Bounds from concavity in the Kondo lattice model on the three-leg ladder at n = 1

Spin-½ electrons move on an infinite one-dimensional lattice with sites A, B and C in each cell. Each site i also has a localized spin ½, labelled i′. Each cell's bonds, with the far end's cell offset in brackets, are of three types:
  α (legs): A–A(1), C–C(1), with t = 1
  β (legs): B–B(1), with t = 1
  γ (rungs): A–B, B–C, with t = 0.5
Coordination numbers are 3 for A and C, and 4 for B.

  H = −Σ_bonds t T_ij + Σ_sites J_K S_i·S_i′,

with T_ij = Σ_σ (c†_iσ c_jσ + h.c.) and S_i the spin at i. Here J_K = 6. There is n = 1 electron per site, and e is the ground-state energy per site. What do energy bounds at other values of J_K prove about w = ⟨∂H/∂J_K⟩ per site, in any ground state at J_K = 6?

Bounds on e and w are rounded outwards (lower ones down, upper ones up). Gaps come from the printed numbers.

Here w = (2/3)⟨S_i·S_i′ on A and C⟩ + (1/3)⟨S_i·S_i′ on B⟩, averaged over equivalent terms. The ground state at J_K = 6 is a trial state at any other J_K, so e(J_K) ≤ e(6) + (J_K − 6)w. A lower bound at a larger J_K therefore limits w from below, and one at a smaller J_K from above.

Lower bounds come from Anderson's argument. In a symmetry-averaged state equivalent terms have equal means, so one cell of H has the same mean as any cluster operator h with the same total coefficient for each type of term. That mean is at least the lowest level of h over all particle numbers, or the sum of these if several clusters share h. The equivalent sites are A ~ C. The coefficients are optimized on the sites A0 B0 A1 (I) and B0 B1 B2 (II), and then on A0 B0 A1 B1 A2, there with T_ij and S_i·S_j allowed on further pairs, in 5 s a point. Sites are named by position, so B1 is site B of cell 1. Upper bounds are from matrix-product states of bond dimension up to 56. The gap between the two is given relative to the energy that the upper bound gains over uncorrelated sites, filled at random so as to minimize just the on-site terms.

At J_K = 6, with sites numbered from 1 as listed, the coefficients on three sites round to
  h on I = −2 T_13 − T_12 + 11.78 S_1·S_1′ + 0.22 S_3·S_3′.
  h on II = −(T_12 + T_23)/2 + 0.02(S_1·S_1′ + S_3·S_3′)/2 + 5.98 S_2·S_2′.
With 0, 1, 2, … electrons the lowest levels are about 0.00, −9.37, −9.586, −9.589, −9.586, −9.37, 0.00 on I; 0.00, −4.594, −4.606, −4.613, −4.606, −4.594, 0.00 on II. The proved minima give e ≥ [−9.5886 − 4.6135]/3 ≥ −4.735. Keeping more decimals of the minima gives −4.734.

At J_K = 12, the coefficients on three sites round to
  h on I = −2 T_13 − T_12 + 23.93 S_1·S_1′ + 0.07 S_3·S_3′.
  h on II = −(T_12 + T_23)/2 + 0.01(S_1·S_1′ + S_3·S_3′)/2 + 11.99 S_2·S_2′.
The levels are about 0.00, −18.22, −18.282, −18.282, −18.282, −18.22, 0.00 on I; 0.00, −9.048, −9.052, −9.056, −9.052, −9.048, 0.00 on II. The proved minima give e ≥ [−18.2819 − 9.0559]/3 ≥ −9.113.

The table's other lower bounds, including all those on 5 sites, come from separate certificates that are not shown. Unless stated otherwise, what follows uses the better lower bound in each row.
J_K | lower bound, 3 sites | lower bound, 5 sites | upper bound | uncorrelated sites | gap
0 | −1.963 | −1.651 | – | – | –
1.5 | −2.135 | −1.872 | – | – | –
3 | −2.768 | −2.626 | −2.494 | −2.250 | 54%
4.5 | −3.699 | −3.617 | – | – | –
6 | −4.734 | −4.678 | −4.628 | −4.500 | 39%
9 | −6.902 | −6.867 | – | – | –
12 | −9.113 | −9.088 | −9.064 | −9.000 | 38%
18 | −13.575 | −13.558 | – | – | –
24 | −18.056 | −18.044 | – | – | –

The chords from J_K = 6 are:
  to 0: w ≤ (−4.628 + 1.651)/6 ≤ −0.496
  to 1.5: w ≤ (−4.628 + 1.872)/4.5 ≤ −0.612
  to 3: w ≤ (−4.628 + 2.626)/3 ≤ −0.667
  to 4.5: w ≤ (−4.628 + 3.617)/1.5 ≤ −0.674
  to 9: w ≥ (−6.867 + 4.628)/3 ≥ −0.747
  to 12: w ≥ (−9.088 + 4.628)/6 ≥ −0.744
  to 18: w ≥ (−13.558 + 4.628)/12 ≥ −0.745
  to 24: w ≥ (−18.044 + 4.628)/18 ≥ −0.746
So −0.744 ≤ w ≤ −0.674, from J_K = 12 and 4.5. The trial state has −0.729 (uncertified). With three sites the range is −0.746 to −0.620. The short chord to 9 is not the best, and over so small a step the gap 0.05 amounts to 0.017 in w.

At J_K = 3 the best chords go to 6 and 1.5: w ≥ (−4.678 + 2.494)/3 ≥ −0.728 and w ≤ (−2.494 + 1.872)/1.5 ≤ −0.414, against −0.679 in the trial state.
At J_K = 12 the best chords go to 24 and 9: w ≥ (−18.044 + 9.064)/12 ≥ −0.749 and w ≤ (−9.064 + 6.867)/3 ≤ −0.732, against −0.745 in the trial state.
Thus w falls by at least 0.004 from J_K = 3 to 12. Concavity also fills in the table: e(7.5) is at least the average of −4.678 and −6.867, so at least −5.773, and at most −4.628 + 1.5 × (−0.674) ≤ −5.639.